The equation of state of the spinless t–V model on the two-leg ladder

Spinless fermions move on an infinite one-dimensional lattice with sites A and B in each cell. Each cell's bonds, with the far end's cell offset in brackets, are of two types:
  α (legs): A–A(1), B–B(1)
  β (rungs): A–B
Each site has three bonds.

  H = Σ_bonds [−t T_ij + V n_i n_j],

with T_ij = c†_i c_j + h.c. and n_i = c†_i c_i. Here t = 1 and V = 1. Let e(n) be the ground-state energy per site at n fermions per site. What do bounds on it prove about the chemical potential, the charge gap at n = 1/2 and phase separation?

Bounds are rounded outwards (lower ones down, upper ones up), the lines' intercepts down and trial values Φ up; a tiny safety margin can shift even round values. Percentages come from the printed numbers.

Lower bounds come from Anderson's argument. In a symmetry-averaged state equivalent terms have equal means, so one cell of H − μ Σ n_i has the same mean as any cluster operator h with the same total coefficient for each type of term. That mean is at least the lowest level of h over all particle numbers. All sites are equivalent. The coefficients are optimized on the sites A0 B0 A1 B1 A2 B2, and then on A0 B0 A1 B1 A2 B2 A3 B3 A4 B4 A5 B5 A6, in 3 s a point. Sites are named by position, so B1 is site B of cell 1. Upper bounds are from matrix-product states of bond dimension up to 56. The gap between the two is given relative to the energy that the upper bound gains over uncorrelated sites, filled at random.

At n = 1/2, with sites numbered from 1 as listed, the coefficients on six sites, at μ = 1, round to
  h = −2(T_13 + T_24 + T_35 + T_46)/4 − 0.35(T_12 + T_56)/2 − 0.65 T_34 + 2(n_1 n_3 + n_2 n_4 + n_3 n_5 + n_4 n_6)/4 − 0.11(n_1 n_2 + n_5 n_6)/2 + 1.11 n_3 n_4 − 0.22(n_1 + n_2 + n_5 + n_6)/4 − 1.78(n_3 + n_4)/2.
With 0, 1, 2, … fermions the lowest levels are about 0.00, −1.85, −2.207, −2.211, −1.87, −1.18, 1.00. The proved minimum gives e ≥ [−2.2107 + 1]/2 ≥ −0.6054.

The table's other lower bounds, including all those on 13 sites, come from separate certificates that are not shown. Unless stated otherwise, what follows uses the better lower bound in each row. Each certificate holds at every density, as a line of slope μ below e(n).
n | lower bound, 6 sites | lower bound, 13 sites | upper bound | uncorrelated sites | gap | the better bound's line
1/6 | −0.5001 | −0.4465 | −0.4349 | 0.0417 | 2.4% | −0.1482 − 1.79n
1/4 | −0.5774 | −0.5506 | −0.5357 | 0.0938 | 2.4% | −0.4164 − 0.537n
1/3 | −0.6247 | −0.5843 | −0.5626 | 0.1667 | 3.0% | −0.5233 − 0.183n
3/8 | −0.6404 | −0.5827 | −0.5609 | 0.2109 | 2.8% | −0.6547 + 0.192n
1/2 | −0.6054 | −0.4882 | −0.4634 | 0.3750 | 3.0% | −1.2387 + 1.501n
2/3 | −0.1247 | −0.0843 | −0.0626 | 0.6667 | 3.0% | −2.2063 + 3.183n
3/4 | 0.1726 | 0.1994 | 0.2143 | 0.8438 | 2.4% | −2.4556 + 3.54n
5/6 | 0.4999 | 0.5535 | 0.5651 | 1.0417 | 2.4% | −3.4382 + 4.79n
7/8 | 0.7499 | 0.7702 | 0.7774 | 1.1484 | 1.9% | −3.9898 + 5.44n
Exactly, e(0) = 0 and e(1) = 1.5.

Since e is convex, its slopes on either side of n lie between those of any chords to a lower and a higher density. The best chords give:
  n = 1/6: μ ≥ (−0.4465 − 0)/(1/6) ≥ −2.68 and μ ≤ (−0.5357 + 0.4465)/(1/12) ≤ −1.07
  n = 1/4: μ ≥ (−0.5506 + 0.4349)/(1/12) ≥ −1.39 and μ ≤ (−0.5626 + 0.5506)/(1/12) ≤ −0.14
  n = 1/3: μ ≥ (−0.5843 + 0.5357)/(1/12) ≥ −0.59 and μ ≤ (−0.5609 + 0.5843)/(1/24) ≤ 0.57
  n = 3/8: μ ≥ (−0.5827 + 0.5357)/0.125 ≥ −0.38 and μ ≤ (−0.4634 + 0.5827)/0.125 ≤ 0.96
  n = 1/2: μ ≥ (−0.4882 + 0.5609)/0.125 ≥ 0.58 and μ ≤ (−0.0626 + 0.4882)/(1/6) ≤ 2.56
  n = 2/3: μ ≥ (−0.0843 + 0.4634)/(1/6) ≥ 2.27 and μ ≤ (0.2143 + 0.0843)/(1/12) ≤ 3.59
  n = 3/4: μ ≥ (0.1994 + 0.0626)/(1/12) ≥ 3.14 and μ ≤ (0.5651 − 0.1994)/(1/12) ≤ 4.39
  n = 5/6: μ ≥ (0.5535 − 0.2143)/(1/12) ≥ 4.07 and μ ≤ (0.7774 − 0.5535)/(1/24) ≤ 5.38
  n = 7/8: μ ≥ (0.7702 − 0.5651)/(1/24) ≥ 4.92 and μ ≤ (1.5 − 0.7702)/0.125 ≤ 5.84
The charge gap at n = 1/2, the jump of the slope, is at most 2.56 − 0.58 = 1.98. Chords cannot show that it is positive.

If two densities coexist, e is linear between them. That rules out these pairs, and any that enclose them:
  0 and 1/4: mixed with weights 1/3 and 2/3, they have energy at least −0.3671, but e(1/6) ≤ −0.4349;
  1/6 and 1/3: mixed with weights 1/2 and 1/2, they have energy at least −0.5154, but e(1/4) ≤ −0.5357;
  1/3 and 1/2: mixed with weights 3/4 and 1/4, they have energy at least −0.5603, but e(3/8) ≤ −0.5609;
  3/8 and 2/3: mixed with weights 4/7 and 3/7, they have energy at least −0.3691, but e(1/2) ≤ −0.4634;
  1/2 and 3/4: mixed with weights 1/3 and 2/3, they have energy at least −0.0298, but e(2/3) ≤ −0.0626;
  2/3 and 5/6: mixed with weights 1/2 and 1/2, they have energy at least 0.2346, but e(3/4) ≤ 0.2143;
  3/4 and 7/8: mixed with weights 1/3 and 2/3, they have energy at least 0.5799, but e(5/6) ≤ 0.5651;
  5/6 and 1: mixed with weights 3/4 and 1/4, they have energy at least 0.7901, but e(7/8) ≤ 0.7774.

At a given μ the density minimizes e − μn. A line a + sn and a trial value Φ of e − μn then require a + (s − μ)n ≤ Φ.
  At μ = −0.5 the state with n = 1/4 reaches −0.4107, so n ≥ (−0.4107 + 0.1482)/(−1.79 + 0.5) ≥ 0.20 and n ≤ (−0.4107 + 0.6547)/(0.192 + 0.5) ≤ 0.36.
  At μ = 1 the state with n = 1/2 reaches −0.9634, so n ≥ (−0.9634 + 0.6547)/(0.192 − 1) ≥ 0.38 and n ≤ (−0.9634 + 1.2387)/(1.501 − 1) ≤ 0.55.
  At μ = 2.5 the state with n = 2/3 reaches −1.7292, so n ≥ (−1.7292 + 1.2387)/(1.501 − 2.5) ≥ 0.49 and n ≤ (−1.7292 + 2.4556)/(3.54 − 2.5) ≤ 0.70.
  At μ = 4 the state with n = 3/4 reaches −2.7857, so n ≥ (−2.7857 + 2.4556)/(3.54 − 4) ≥ 0.71 and n ≤ (−2.7857 + 3.4382)/(4.79 − 4) ≤ 0.83.